The inverse-distance sum at S in triplet HSP from density matrices under an energy cap

HSP lies in the yz plane, with z pointing from S to P and H on the +y side. It has S–H = 1.36 Å, S–P = 2.11 Å and ∠HSP = 97°. Ĥ is the Coulomb Hamiltonian of 10 electrons (22 more are frozen) in 8 orbitals: 10a′² 11a′² 12a′² 3a″² 13a′¹ 4a″¹ of Hartree–Fock (ROHF) in cc-pVDZ, and the 2 virtual combinations closest to the STO-3G space. Its rounded integrals define a finite-basis problem, not the continuum one. Energies are in mEh, with totals counted from E(ROHF) = −738.834 Eh. The spin-averaged Fock levels are 10a′ −723 (68% on P), 11a′ −546 (60% on S), 12a′ −434 (55% on S), 3a″ −413 (92% on S), 13a′ −164 (98% on P), 4a″ −142 (92% on P), 14a′ 280 (59% on P) and 15a′ 392. Percentages are uncertified weights of orbitals on atoms and, below, of vectors in excitations i → a of the ROHF determinant (only the largest are listed).

ψ is the lowest of 768 ³A″ states (in Cs), and A is the inverse-distance sum at S, Σ1/r over the active electrons, with r measured from the S nucleus (in a₀⁻¹). Operators are projected on these states. Enclose ⟨A⟩ in ψ by semidefinite programs over the 616 elements of the spin-averaged one- and two-electron density matrices, given the electron number N, the spin S and an upper bound U on the energy. Only the mean of S² is imposed, which is weaker than working in the state of largest S_z. Bounds are rounded outwards. Widths are taken from the printed bounds; other table entries, intermediate steps and diagnostics use unrounded values.

The one-electron matrix of A has the rounded eigenvalues 0.2, 0.231, 0.234, 0.349, 0.474, 0.634, 0.729, 0.792. Filling the unrounded ones from either end with 6 up spins and 4 down spins gives A₋ = 3.13 ≤ A ≤ A₊ = 5.85. Shell by shell, ROHF gives 2×0.3738 (10a′) + 2×0.5480 (11a′) + 2×0.4721 (12a′) + 2×0.6021 (3a″) + 0.2402 (13a′) + 0.2628 (4a″) ≈ 4.495. Every state has ⟨O†O⟩ ≥ 0 for O ~ aa (D), a†a† (Q) and a†a (G), and ⟨O†O + OO†⟩ ≥ 0 for aaa (T1). For O ~ a†a that keep its spin and spatial symmetry, the eigenstate ψ also obeys 16 Brillouin equations ⟨[Ĥ, O]⟩ = 0 (B) and, being the lowest, stability, ⟨[O†, [Ĥ, O]]⟩ ≥ 0 (St). So ⟨A⟩ lies between the extremes of A over all density matrices that pass these tests and have ⟨Ĥ⟩ ≤ U; no gap is needed. With U = −32.66, from full CI, verified dual solutions give these intervals, whose widths are in units of 0.0125, the distance from ROHF's 4.4948 to the uncertified true 4.4823:
conditions | largest block | seconds | energy ≥ | ⟨A⟩ | width
D and occupations ≤ 2 | 24 | 0.34 | −3836 | [3.03, 5.77] | 220
DQ | 24 | 0.40 | −448 | [3.98, 4.92] | 75
DQG | 40 | 0.93 | −44 | [4.38, 4.58] | 16
DQG + B | 40 | 0.90 | −44 | [4.453, 4.503] | 4.0
DQG + T1 | 94 | 3.3 | −38.9 | [4.40, 4.56] | 13
DQG + T1 + B | 94 | 3.1 | −38.9 | [4.464, 4.497] | 2.6

B removes 75% of the DQG width. It cannot raise the energy bound, since the relaxed set is closed under orbital rotations. T1 takes the distance from that bound to U from 11.34 to 6.24, for which a square-root law predicts a width of 0.2×√(6.24/11.34) ≈ 0.15; it is 0.16. Keeping occupations between 0 and 2, DQG + B gives [4.451, 4.505] without D, [4.37, 4.55] without Q and [4.18, 4.77] without G.

On states of this N and S, with the squares O†O sorted by O's spin, the DQG certificates read, with rounded multipliers, A − 4.38 ⪰ 0.00458(U − Ĥ) + squares, whose mean in ψ includes 71% from singlet G, 12% from singlet Q and 11% from triplet G; and 4.58 − A ⪰ 0.00458(U − Ĥ) + squares, whose mean in ψ includes 70% from singlet G, 12% from triplet G and 11% from singlet Q. DQG's extreme one-electron density matrices (uncertified) differ most in:
element | of A | at the minimum | in ψ | at the maximum
12a′–14a′ | 0.194 | −0.078 | 0.004 | 0.119
3a″–4a″ | 0.109 | −0.141 | −0.048 | 0.002
11a′–15a′ | 0.153 | −0.073 | −0.013 | 0.051
11a′–14a′ | 0.078 | −0.023 | 0.016 | 0.052
The minimum has |⟨[Ĥ, O]⟩| = 160 for the rotation of 12a′ into 14a′, and a violated doublet T1 condition, led by a(4a″) a(4a″) a(14a′). The maximum has |⟨[Ĥ, O]⟩| = 170 for the rotation of 12a′ into 14a′, and a violated doublet T1 condition, led by a(4a″) a(4a″) a(14a′).

Looser caps give these intervals, beside the extremes over genuine states under the same cap:
cap U | all ³A″ states (uncertified) | DQG | DQG + B | DQG + B + St
none | – | [3.13, 5.85] | [3.39, 5.76] | [3.99, 5.09]
0 (ROHF) | [4.31, 4.65] | [4.28, 4.68] | [4.41, 4.54] | [4.41, 4.54]
−31.7 (CISD) | [4.453, 4.511] | [4.37, 4.58] | [4.452, 4.504] | [4.452, 4.504]
−32.66 (full CI) | [4.4798, 4.4847] | [4.38, 4.58] | [4.453, 4.503] | [4.453, 4.503]

Under the ROHF cap, DQG + B gives a narrower interval than perfect knowledge of which density matrices belong to states would. With no cap, B and St leave 40% of DQG's interval, and B alone 87%. Every interval contains the ROHF value, 4.4948, so the direction of the correlation shift is not decided.